Zero-energy scattering off a soft barrier

(a) In three dimensions H = −∇² + V (ħ²/2m = 1), with V = 20 − 20r² for r < 1 and V = 0 beyond. The regular zero-energy solution with ℓ = 2 has the radial part r²(1 − a/r⁵) outside. Enclose a.
(b) As in (a), with V = 20 − 20r³ in place of 20 − 20r².

Bounds are rounded outwards (lower ones down, upper ones up). Gaps and percentages come from the rounded numbers as printed.

(a) Write that part as r²f. Then f + Kf = 1, where K takes each rⁿ in Vf to ((n + 7)/5 − rⁿ⁺²)/((n + 2)(n + 7)). K is positive for the product (f, g) = (1/5)∫Vfg r⁶dr, and a = (1, (1 + K)⁻¹1). The Born terms are mₖ = (1, Kᵏ1).

m₀ = (1, 1) = 4/7 − 4/9 = 8/63. As K ≥ 0, a ≤ 8/63 < 0.12699.

K1 = 1 − 10r²/7 + 5r⁴/9, so m₁ = (1, K1) = 4/7 − 68/63 + 500/693 − 20/117 = 128/3003. Schwinger's a ≥ 2(1, g) − (g, (1 + K)g) with constant g gives a ≥ m₀²/(m₀ + m₁) = (8/63)²/(1528/9009) = 1144/12033 > 0.09507.

m₂ = (K1, K1) = 4/7 − 12/7 + 10600/4851 − 8360/5733 + 860/1701 − 100/1377 = 492032/28945917. The same step on m₀ − a = (1, K(1 + K)⁻¹1) gives a ≤ m₀ − m₁²/(m₁ + m₂) = 8/63 − (128/3003)²/(1725824/28945917) < 0.09652.

So 0.09507 ≤ a ≤ 0.09652, a gap of 1.5% of a itself. Numerically (uncertified) a ≈ 0.096356. On the same scale the lower bound misses it by 1.3%, and the upper bounds 0.12699 and 0.09652 by 32% and 0.17%. The partial sums of the Born series Σ(−1)ᵏmₖ are 0.127, 0.0844 and 0.101.

(b) m₀ = (1, 1) = 4/7 − 2/5 = 6/35. As K ≥ 0, a ≤ 6/35 < 0.17143.

K1 = 6/5 − 10r²/7 + 2r⁵/5, so m₁ = (1, K1) = 24/35 − 40/63 − 12/25 + 64/105 − 8/75 = 116/1575. Schwinger's a ≥ 2(1, g) − (g, (1 + K)g) with constant g gives a ≥ m₀²/(m₀ + m₁) = (6/35)²/(386/1575) = 162/1351 > 0.11991.

m₂ = (K1, K1) = 144/175 − 32/21 − 72/125 + 400/539 + 256/175 − 312/343 − 32/125 + 912/2975 − 4/125 = 888836/24052875. The same step on m₀ − a = (1, K(1 + K)⁻¹1) gives a ≤ m₀ − m₁²/(m₁ + m₂) = 6/35 − (116/1575)²/(7981048/72158625) < 0.12239.

So 0.11991 ≤ a ≤ 0.12239, a gap of 2.0% of a itself. Numerically (uncertified) a ≈ 0.122073. On the same scale the lower bound misses it by 1.8%, and the upper bounds 0.17143 and 0.12239 by 40% and 0.26%. The partial sums of the Born series Σ(−1)ᵏmₖ are 0.171, 0.0978 and 0.135.